A Delsarte–Yudin test of a cyclic code of length 40 and dimension 5 over GF(3) as a ground state of 1/r² on S⁷⁹

N = 243 classical particles lie on the unit sphere in ℝ⁸⁰, and r is the chord between two. The energy E sums 1/r² over all 29403 pairs, and E₀ is its minimum. The candidate is the sequences of length 40 over GF(3) that obey the linear recurrence with characteristic polynomial z⁵ + z⁴ + z³ + 1, with each symbol replaced by a vertex of an equilateral triangle centred at 0 and the whole vector normalized.

Bounds are rounded outwards (lower ones down, upper ones up). Unlike other decimals, differences from a bound (also as percentages) use its printed value, and shares of the slack are rounded so that they add up.

Words that differ in w places have the inner product 1 − (3/80)w. The code is linear, and listing it gives each word's partners as 40 at w = 24, 80 at w = 25, 80 at w = 28, 40 at w = 30, 2 at w = 40.

With t = x·y = 1 − r²/2, a pair has f(t) = 1/(2 − 2t). The zonal polynomials of S⁷⁹ are P₁ = t, P₂ = (80t² − 1)/79, P₃ = (82t³ − 3t)/79, P₄ = (2296t⁴ − 164t² + 1)/2133, … Decimals are calculated from unrounded values, and then rounded.
t | partners n | f | P₂ | P₃ | P₄
−1/2 | 2 | 1/3 | 19/79 | −35/316 | 23/474
−1/8 | 40 | 4/9 | 1/316 | 55/20224 | −19/40448
−1/20 | 80 | 10/21 | −4/395 | 559/316000 | 17/60000
1/16 | 80 | 8/15 | −11/1264 | −343/161792 | 359/1941504
1/10 | 40 | 5/9 | −1/395 | −109/39500 | −19/98750
So E/N = ½ Σ n f = 425/7. The candidate's structure factors S_k = 1 + Σ n P_k are S₁ = 0, S₂ = 0, S₃ = 189297/252800, S₄ = 1.1080, so it's a 2-design. Any configuration's S_k are sums of squares, and for h = Σ c_k P_k,
2E/N = 243c₀ − h(1) + Σ n (f − h) + Σ_(k≥1) c_k S_k.
A bound needs h ≤ f and c₁, c₂, … ≥ 0.

In an ideal 3-design, the 242 partners would have Σt = −1, Σt² = 163/80, Σt³ = −1. Gauss quadrature puts them at the roots of 12960t² + 6320t − 83, that is at −0.5005, 0.0128, with weights 7.98, 234.02. Let h touch f nearby. The divided differences of f at −1/2, −1/2, 0, 0 are
order 0: 1/3, 1/3, 1/2, 1/2
order 1: 2/9, 1/3, 1/2
order 2: 2/9, 1/3
order 3: 2/9
Newton's products expand as
t + 1/2 = 1/2 + P₁
(t + 1/2)² = 21/80 + P₁ + (79/80) P₂
(t + 1/2)²t = 1/80 + (47/164) P₁ + (79/80) P₂ + (79/82) P₃
So h = 91/180 + (125/246) P₁ + (79/180) P₂ + (79/369) P₃. The slack f − h = (2/9)(t + 1/2)²t²/(1 − t) is nonnegative on [−1, 1). Hence E₀/N ≥ (243c₀ − h(1))/2 = (243 × 91/180 − 5/3)/2, and
60.591 ≤ E₀/N ≤ 60.715.

These bounds differ by 0.124, which is 22% of the 0.571 saved over random positions. Of the slack, 7.1% comes from t = −1/8, 3.5% from t = −1/20, 9.5% from t = 1/16, 14.5% from t = 1/10 and 65.4% from S₃.

Lower degrees give 60.25 (degree 1, contacts at −0.004) and 60.50 (degree 2, contacts at −1, 0.004).